Order of two Bloch levels at Γ in a square lattice with plane group p4gm

A particle in the infinite continuum has H = −∇² + V, with

V = 2 C₁ − 2 C₂
C₁ = cos 2x + cos 2y
C₂ = sin 3x sin 2y − sin 2x sin 3y

Lengths are in units of a/2π and energies of (2πħ/a)²/2m, for a square of side a. Reciprocal vectors G = (h, j) have integer entries, and |G|² = h² + j².

At Bloch vector k = (0, 0), sector A is even under (x, y) → (−x + π, y + π), and odd under (x + π, −y + π). Sector B is odd under (−y + π, −x + π) and (−x + π, y + π). Bound their lowest levels, E_A and E_B, and Δ = E_B − E_A.

Bounds are rounded outwards (lower ones down, upper ones up), and each term in a sum's upper bound is rounded up. Percentages, and bounds on Δ for this V, come from the printed numbers.

Term by term V ≥ −(2×2 + 2×2) = −8, and subdividing the cell proves V ≥ v = −4.98.

Sector A has symmetrized waves of kinetic energy 1, 2, 4, …, of which seven are needed.

function | kinetic energy t | mean square
f₁ = sin x | 1 | 1/2
f₂ = sin x cos 2y | 5 | 1/4
f₃ = cos 2x sin 2y | 8 | 1/4
f₄ = sin 3x | 9 | 1/2
f₅ = cos x sin 3y | 10 | 1/4
f₆ = cos 3x sin 3y | 18 | 1/4
f₇ = cos 4x sin 2y | 20 | 1/4

C₁f₁ = −(1/2) f₁ + f₂ + (1/2) f₄
C₂f₁ = (1/2) f₃ − (1/2) f₅ + (1/2) f₆ − (1/2) f₇
Vf₁ = −f₁ + 2 f₂ − f₃ + f₄ + f₅ − f₆ + f₇

So f₁ has energy θ = 1 − 1 = 0, and squared couplings (after normalization) w₂ = 2²/2 = 2, w₃ = 1²/2 = 0.5, w₄ = 1² = 1, w₅ = 1²/2 = 0.5, w₆ = 1²/2 = 0.5 and w₇ = 1²/2 = 0.5. W = V − v is nonnegative with mean 3.98 in f₁, so Cauchy–Schwarz gives W ≥ |Wf₁⟩⟨Wf₁|/⟨f₁, Wf₁⟩ (Aronszajn). This rank-one term lifts the lowest level of −∇² + v from −3.98 to at least E, for any E between that and the next level, −2.98, at which Σ w/(t + v − E) ≤ 3.98²/(E + 3.98) − 3.98. At E = −2.99 the left side is 2/3.01 + 0.5/6.01 + 1/7.01 + 0.5/8.01 + 0.5/16.01 + 0.5/18.01 ≤ 0.665 + 0.084 + 0.143 + 0.063 + 0.032 + 0.028 = 1.015 and the right is at least 12.02, so E_A ≥ −2.99. V averages −1 in f₂, so f₁ + u f₂ has energy (2 u + 2 u²)/(1 + 0.5 u²), and u = −0.45 gives E_A ≤ −0.44.

Sector B starts at t = 1, 5, 9, …, of which five are needed.

function | t | mean square
g₁ = cos x + cos y | 1 | 1
g₂ = cos 2x cos y + cos x cos 2y | 5 | 1/2
g₃ = cos 3x + cos 3y | 9 | 1
g₄ = sin 3x sin y − sin x sin 3y | 10 | 1/2
g₅ = sin 4x sin 2y − sin 2x sin 4y | 20 | 1/2

C₁g₁ = (1/2) g₁ + g₂ + (1/2) g₃
C₂g₁ = (1/2) g₄ + (1/2) g₅
Vg₁ = g₁ + 2 g₂ + g₃ − g₄ − g₅

Here θ = 1 + 1 = 2, and w₂ = 2²/2 = 2, w₃ = 1² = 1, w₄ = 1²/2 = 0.5 and w₅ = 1²/2 = 0.5. Now W has mean 5.98, and E = −0.5 lies between −3.98 and 0.02. The sum is 2/0.52 + 1/4.52 + 0.5/5.52 + 0.5/15.52 ≤ 3.847 + 0.222 + 0.091 + 0.033 = 4.193, against 5.98²/3.48 − 5.98 ≥ 4.295, so E_B ≥ −0.5. V averages 1 in g₂, so g₁ + u g₂ has energy (2 + 2 u + 3 u²)/(1 + 0.5 u²), and u = −0.45 gives E_B ≤ 1.56.

So far −0.06 ≤ Δ ≤ 4.55, which leaves the order open. Now let P project on a sector's n functions of least kinetic energy, listed above or not. Ritz's upper bound ignores the rest. Schur's lower bound keeps the couplings to them, but lowers V to −4.98 among them. Aronszajn's lowers W = V + 4.98 ≥ 0 to WP(PWP)⁻¹PW, and also bounds the second level, which Temple's inequality needs.

sector | n | Ritz (upper) | Schur | Aronszajn | Temple | (upper − best lower)/splitting | time
A | 1 | 0.00 | −2.99 | −2.99 | no bound | 150% | 3 ms
A | 3 | 0.00 | −1.71 | −1.33 | no bound | 67% | 4 ms
A | 7 | −0.61 | −0.81 | −0.79 | −1.60 | 9.0% | 4 ms
A | 17 | −0.7360 | −0.7430 | −0.7427 | −0.8166 | 0.34% | 4 ms
A | 40 | −0.741814 | −0.741896 | −0.741894 | −0.743788 | 0.0040% | 7 ms
A | 89 | −0.74188870 | −0.74188872 | −0.74188873 | −0.74188924 | 1.0×10⁻⁶% | 18 ms
B | 1 | 2.00 | −0.80 | −0.49 | −20.76 | 125% | 3 ms
B | 3 | 1.44 | 1.11 | 1.15 | 0.96 | 15% | 3 ms
B | 7 | 1.2596 | 1.2519 | 1.2522 | 1.2261 | 0.37% | 4 ms
B | 16 | 1.253312 | 1.253231 | 1.253232 | 1.252516 | 0.0040% | 4 ms
B | 36 | 1.25323864 | 1.25323861 | 1.25323861 | 1.25323815 | 1.5×10⁻⁶% | 6 ms

Hence 1.99512731 ≤ Δ ≤ 1.99512736, and A is lower. Among all the levels at this k (uncertified), E_A is shared by bands 2 and 3 and E_B is band 6.

First-order perturbation theory gives Δ = 2. Second order gives 0 − 2/4 − 0.5/7 − 1/8 − 0.5/9 − 0.5/17 − 0.5/19 ≈ −0.808 for A, which is provably too low, by about 3.3% of |Δ|. For B it gives 2 − 2/4 − 1/8 − 0.5/9 − 0.5/19 ≈ 1.293, which is provably too high, by about 2.0% of |Δ|.

With λV in place of V, the two unrounded second-order sums predict Δ ≈ 2 λ + 0.1008 λ².

λ | predicted | certified Δ
−1 | −1.90 | [−1.62, −1.61]
0.25 | 0.506 | [0.504, 0.505]
0.5 | 1.03 | [1.01, 1.02]
1 | 2.10 | [1.99, 2.00]
2 | 4.40 | [3.64, 3.65]
4 | 9.61 | [5.66, 5.67]